Barta bounds for the 5gφ level of CB¹⁰⁺ at R = 2

An electron in ℝ³ has H = −½Δ − 6/r_A − 5/r_B in atomic units, with A and B fixed 2 apart. With ξ = (r_A+r_B)/2 and η = (r_B−r_A)/2, 5gφ is ρ³e^(3iφ)f(ξ)g(η), in cylindrical ρ and φ, where f has no node and g has one node. We enclose its energy E without any integral.

Bounds are rounded outwards (lower ones down, upper ones up). Gaps come from the printed bounds.

For E = −(1/2)p², 2r_Ar_B(H−E) acts on fg as the sum of
X = −(ξ²−1)∂² − 8ξ∂ + p²(ξ²−1) − 22ξ and Y = −(1−η²)∂² + 8η∂ + p²(1−η²) − 2η.
X's lowest eigenvalue α and Y's second β grow with p and cancel at 5gφ, so α + β ≥ 0 at some p proves E ≥ −(1/2)p². Barta's inequality, applied between the nodes, keeps them within the ranges of Xf/f and Yg/g for trial functions with the right numbers of nodes. These ratios have poles unless Xf and Yg vanish at the nodes.

From below, take p = 2.145, t = (ξ−1)/(ξ+1) in [0,1), and f = (ξ+1)^(1.13) e^(−2.145ξ)h(t). Then Xf/f has the term (4.29×5.13 − 22)ξ ≥ 0.0077, and the rest is −9.3677 − 4.6669t − [t(1−t)²h″ + (4 − 8.32t − 4.26t²)h′]/h. Put h = exp(∫v dt) with v = 0.39. That makes the rest
−10.9277 − 1.5742t + 1.9656t² − 0.1521t³,
whose turning and end values are −10.9277 at t = 0, −11.2534 at 0.42 and −10.6884 at 1. Adding the ξ term's 0.0077, α ≥ −11.246.
Put g = (η−0.06)exp(∫v dη) with v = ℓ + (η−0.06)(0.42 − 0.02η), where ℓ ≈ 0.2409 has the least degree that makes Yg vanish at 0.06. Then Yg/g = 4.6010 − 2η − 4.6010η² − (1−η²)(0.4677 + 0.1417η + 0.1688η² − 0.0168η³ + 0.0004η⁴) + 8η(0.2157 + 0.4212η − 0.02η²) − (−7.1889 − 0.5217η − 0.84η² + 0.04η³), the last bracket coming from differentiating the factor (η−0.06). That is
11.3222 + 0.1054η − 0.0925η² − 0.0415η³ + 0.1684η⁴ − 0.0168η⁵ + 0.0004η⁶,
whose turning and end values are 11.3514 at η = −1, 11.2576 at −0.62 and 11.4456 at 1. So β ≥ 11.257, α + β ≥ 0.011, and E ≥ −(1/2)(2.145)² ≥ −2.3006. Here and below, coefficients are shown rounded, but each step and value uses the exact ones.

From above, take p = 2.1, and f = (ξ+1)^(1.23) e^(−2.1ξ)h(t). Then Xf/f has the term (4.2×5.23 − 22)ξ ≤ −0.034, and the rest is −10.086 − 5.203t − [t(1−t)²h″ + (4 − 7.94t − 4.46t²)h′]/h. Put h = exp(∫v dt) with v = 0.42. That makes the rest
−11.766 − 2.045t + 2.226t² − 0.176t³,
whose turning and end values are −11.766 at t = 0, −12.254 at 0.49 and −11.761 at 1. Adding the ξ term's −0.034, α ≤ −11.79.
Put g = (η−0.06)exp(∫v dη) with v = ℓ + (η−0.06)(0.4 − 0.01η), where ℓ ≈ 0.241 has the least degree that makes Yg vanish at 0.06. Then Yg/g = 4.41 − 2η − 4.41η² − (1−η²)(0.448 + 0.154η + 0.156η² − 0.008η³ + 0.0001η⁴) + 8η(0.217 + 0.401η − 0.01η²) − (−7.229 − 0.502η − 0.8η² + 0.02η³)
= 11.191 + 0.083η − 0.114η² + 0.062η³ + 0.156η⁴ − 0.008η⁵ + 0.0001η⁶,
whose turning and end values are 11.097 at η = −1, 11.086 at −0.86 and 11.370 at 1. So β ≤ 11.38, α + β ≤ −0.41, and E ≤ −(1/2)(2.1)² ≤ −2.205.

At p = 2.145, α's floor −11.246 becomes −14.03 without the coefficient 0.39. At p = 2.145, β's floor 11.257 becomes 9.56 with the node 0.06 at 0.01, 9.55 with the node 0.06 at 0.11, 7.78 without the coefficient 0.42 and 11.18 without the coefficient −0.02. Without (ξ+1)^(1.13), Xf/f would fall like −4.84ξ and give no bound.

Tuning p, the nodes and the polynomials in the two exponents, of the listed degrees in t and η, gives these bounds on E. It starts from a fit to the finite-difference results below. The slack is how far the floors lie under α and β at the true p.
degrees | lower | upper | gap/(−E) | slack under α, β | time
0, 1 | −2.81 | −2.00 | 35% | 3, 3 | 20 ms
0, 2 | −2.49 | −2.09 | 17% | 3, 0.02 | 40 ms
1, 3 | −2.295 | −2.257 | 1.7% | 0.02, 0.005 | 50 ms
1, 4 | −2.295 | −2.259 | 1.6% | 0.02, 0.0006 | 60 ms
2, 5 | −2.29277 | −2.29214 | 0.027% | 0.004, 0.0002 | 60 ms
3, 7 | −2.292446 | −2.292387 | 0.0026% | 7×10⁻⁵, <10⁻⁶ | 80 ms
4, 9 | −2.2924411 | −2.2924392 | 8.3×10⁻⁵% | 1×10⁻⁵, <10⁻⁶ | 0.1 s

Finite differences, uncertified, give E ≈ −2.29244 and α = −β ≈ −11.30, with g vanishing at η ≈ 0.057.